First hole band in a continuum model of WSe₂/MoS₂ at 3°

Take a moiré period of 5.0 nm and a mass of 0.43 mₑ, rounded so that a wave p = (h, j), in reciprocal vectors 60° apart, costs 187|p|² = 187(h² + hj + j²) meV. Summing over g = (1, 0), (−1, 1), (0, −1), and with illustrative couplings, one valley's holes see −16 Σ cos(g·r + 15°). K is (1/3, 1/3). With bands E₁(k) ≤ E₂(k) ≤ …, bound the first one's width W and the gap Δ = min E₂ − max E₁.

Bounds not marked as approximate are rounded outwards (lower ones down, upper ones up), scaled squared distances up and margins down. Percentages and bounds on W and Δ come from the printed numbers.

The potential is at least −46.4, so H ≥ 187|p|² − 46.4. Using that on the waves beyond a cutoff, in the Schur complement, gives a lower matrix to set against Ritz's. At Γ and ±K, combine each wave with its turns by 120°, which takes (1, 0) to (−1, 1), and by 240°, weighted by 1, ωᵐ and ω²ᵐ, with ω = exp(2πi/3). H conserves this rotation index m, and the waves with |p|² ≤ 1/3 give these small matrices:

k | m | diagonal entry | lowest level ≤ | with more waves
Γ | 0 | 0 | 0 | [−2.2, −2.1]
Γ | 1 | – | – | [178.4, 178.5]
Γ | 2 | – | – | [178.4, 178.5]
K | 0 | 187/3 − 16 cos 15° ≈ 46.88 | 46.9 | [45.3, 45.4]
K | 1 | 187/3 − 16 cos 135° ≈ 73.65 | 73.7 | [72.5, 72.6]
K | 2 | 187/3 − 16 cos 255° ≈ 66.47 | 66.5 | [66.0, 66.1]

Time reversal gives −K the levels of K, with m = 1 and 2 exchanged. In the whole zone |k| ≤ 1/√3, and one lower matrix serves for all levels below 174 if the omitted waves lie higher:

waves | omitted waves at least | upper − lower for E₁ and E₂ at the corners
13 | 187(√4 − 1/√3)² − 46.4 ≈ 332 | up to about 0.46
19 | 187(√7 − 1/√3)² − 46.4 ≈ 754 | up to about 0.00092

The symmetry k → −k, the rotations and a mirror with complex conjugation leave 1/12 of the zone, a triangle with corners Γ = (0, 0), M = (1/2, 0) and K = (1/3, 1/3). Cut it into cells, and let μ ≤ E₁ be the lower matrix's least eigenvalue. For any point c, μ − 187|k − c|² is concave in k, so its least value at the corners bounds the whole cell. With rounded entries, four triangles give E₁ ≥ −2.6:

corners | μ there | c | 187 × squared distance to c | least difference
Γ, (1/4, 0), (1/12, 1/12) | −2.2, 9.1, 1.6 | Γ | 0, 11.7, 3.9 | −2.6
(1/12, 1/12), (1/4, 0), (1/6, 1/6) | 1.6, 9.1, 12.8 | (1/12, 1/12) | 0, 3.9, 3.9 | 1.6
(1/6, 1/6), M, K | 12.8, 35.8, 45.3 | (1/6, 1/6) | 0, 15.6, 15.6 | 12.8
(1/4, 0), M, (1/6, 1/6) | 9.1, 35.8, 12.8 | (1/4, 0) | 0, 11.7, 3.9 | 8.9

From above, freeze each cell's lowest state at its centre. Its energy is convex in k, so the corners prove E₁ ≤ 53.7:

corners | frozen state's energy there
Γ, M, (1/6, 1/6) | −1.5, 43.3, 13.0
(1/6, 1/6), (1/3, 1/12), (1/4, 1/4) | 13.2, 24.0, 31.2
(1/4, 1/4), (1/3, 1/12), K | 31.2, 25.0, 53.7
(1/3, 1/12), M, K | 27.0, 38.4, 52.2

E₂ is bounded from below like E₁, after adding to the lower matrix a large multiple of the projector on the centre's lowest state, which has rank one. Conversely, E₁ ≤ −2.1735 at Γ, E₁ ≥ 45.3272 at K and E₂ ≤ 53.7401 at M, so Δ ≤ 8.4129 and W ≥ 47.5007. The slack is the distance to that, as a share of it. Now bisect the worst cell repeatedly, each half keeping its parent's bound if that is better. Here the corner values and distances aren't rounded.

triangles, at most | min E₁ ≥ | max E₁ ≤ | min E₂ ≥ | W ≤ | slack | time
4 | −2.2 | 53.7 | 48.0 | 55.9 | 18% | 87 ms
16 | −2.18 | 45.73 | 53.30 | 47.91 | 0.86% | 0.3 s
64 | −2.1764 | 45.3280 | 53.7396 | 47.5044 | 0.0078% | 1.2 s

So 47.5007 ≤ W ≤ 47.5044 and 8.4116 ≤ Δ ≤ 8.4129 meV. The band is isolated, with Δ/W ≥ 0.17, and has m = 0, 0 and 0 at Γ, K and −K.

As the amplitude varies from its 16 meV, these are the lowest state's m and the least margin by which it lies below the next:

amplitude | Γ | K | −K
2 | 0, by 185 | 0, by 2.4 | 0, by 2.4
6 | 0, by 181 | 0, by 7.5 | 0, by 7.5
20 | 0, by 172 | 0, by 26 | 0, by 26
60 | 0, by 180 | 0, by 84 | 0, by 84